Diffusion coefficient of a generalized exclusion process with up to 2 particles a site

Each site of an infinite chain holds 0 to 2 particles. Strings of adjacent sites change at these rates:
10 ⇌ 01: 4 both ways
11 ⇌ 02: 1 both ways
20 ⇌ 11: 1 both ways
21 ⇌ 12: 3 both ways
In equilibrium the sites are independent, and 0, 1, 2 have probabilities 4/7, 2/7, 1/7. Particles are conserved, so there is no gap: if nothing else is conserved, hydrodynamics predicts that a wave of small wave number k relaxes at the rate Dk². Bound the Green–Kubo coefficient D.

Bounds are rounded outwards (lower ones down, upper ones up). Percentages come from the printed bounds, and the one after “at least” is rounded down.

The density is 4/7, and the particle number's variance per site is χ = 26/49. By the Varadhan–Spohn formula, Dχ is the infimum of ΣPc(d + δG)². The sum is over the forward moves, of probability P, rate c and particle displacement d, and δG is the change in any weighted count G of local patterns. G = 0 gives Dχ ≤ (8/49)(4) + (4/49) + (4/49) + (2/49)(3) = 46/49, so D ≤ 23/13.

Upper bounds. Let N count a pattern, with * for any site. Scaling one count optimally removes b²/A, where b = ΣPc·d·δG and A = ΣPc·δG². For G = N(12) − N(21), the flux Pc splits by (d, δG) as (1, −1): 144/2401, (1, 0): 1422/2401, (1, 1): 80/343, (1, 2): 128/2401. The distinct gains from a pattern of up to 3 sites that contains no 0, alone or less its mirror image:
G | b | A | D ≤
N(12) | 48/343 | 512/2401 | 1.597
N(112) | 96/2401 | 0.08881 | 1.736
N(122) | 48/2401 | 0.03862 | 1.750
N(12) − N(21) | 96/343 | 1216/2401 | 1.478
N(112) − N(211) | 192/2401 | 0.1594 | 1.694
N(122) − N(221) | 96/2401 | 0.06174 | 1.721
Together, N(12) − N(21) and N(1*2) − N(2*1) have A = [[1216,−464], [−464,1344]]/2401 and b = (96/343, 0). The weights −A⁻¹b = (−0.636, −0.220) remove b·A⁻¹b, and give D ≤ 1.434.

Lower bounds. Take other reversible rates a, of either sign, on the same moves, such that forward minus backward rates in a window equal h(window less its last site) − h(window less its first). Then ΣPa·δG = 0 for every G, and Cauchy–Schwarz gives Dχ ≥ (ΣPad)²/Σ(Pa²/c).
With each rule padded to 2 sites, take a = 2 for 10→01, 1 for 11→02, 1 for 20→11, −1 for 21→12. Then h = 2[1] + [2], where brackets test a pattern. So Dχ ≥ (22/49)²/(50/147), and D ≥ 363/325.
With each rule padded to 4 sites, take a = 8 for 0100→0010, 9 for 0101→0011, 6 for 0102→0012, 9 for 1100→1010, 10 for 1101→1011, 7 for 1102→1012, 6 for 2100→2010, 7 for 2101→2011, 4 for 2102→2012, 3 for 0110→0020, 5 for 0111→0021, 6 for 0112→0022, 1 for 1110→1020, 3 for 1111→1021, 4 for 1112→1022, 2 for 2111→2021, 3 for 2112→2022, 3 for 0200→0110, 1 for 0201→0111, 5 for 1200→1110, 3 for 1201→1111, 2 for 1202→1112, 6 for 2200→2110, 4 for 2201→2111, 3 for 2202→2112, −1 for 0210→0120, 2 for 0211→0121, 2 for 1210→1120, 5 for 1211→1121, 3 for 1212→1122, 3 for 2211→2121, 1 for 2212→2122, and otherwise 0. Then h = 8[*1*] + [*11] − 2[*12] + 3[*2*] + 2[*21] + 3[*22] − [1*1] + 2[1*2] + [11*] − 4[111] − 6[112] + 2[12*] + 2[121] − 4[122] + 2[2*1] + 3[2*2] − 2[21*] − 6[211] − 2[212] + 3[22*] − 4[221] − 6[222]. So Dχ ≥ (90/49)²/(4814/1029), and D ≥ 1.359.

Optimizing over all patterns, or all such rates, within a window:
sites | independent choices of a | D ≥ | D ≤ | seconds
2 | 2 | 1.117 | 1.478 | <0.01
3 | 2 | 1.117 | 1.434 | 0.01
4 | 8 | 1.361 | 1.425 | 0.06
5 | 16 | 1.375 | 1.423 | 0.9
6 | 54 | 1.408 | – | 0.6

So 1.408 ≤ D ≤ 1.423, a width of 1.1% of the upper bound. The uncorrelated estimate G = 0 is too high by at least 24%. With the same rates at other densities (a on 5 sites, G on 4):
density | bound from G = 0 | D ≥ | D ≤
20/343 | 3.363 | 3.341 | 3.344
8/43 | 2.607 | 2.481 | 2.498
24/19 | 1.487 | 1.061 | 1.106
180/103 | 1.879 | 1.725 | 1.739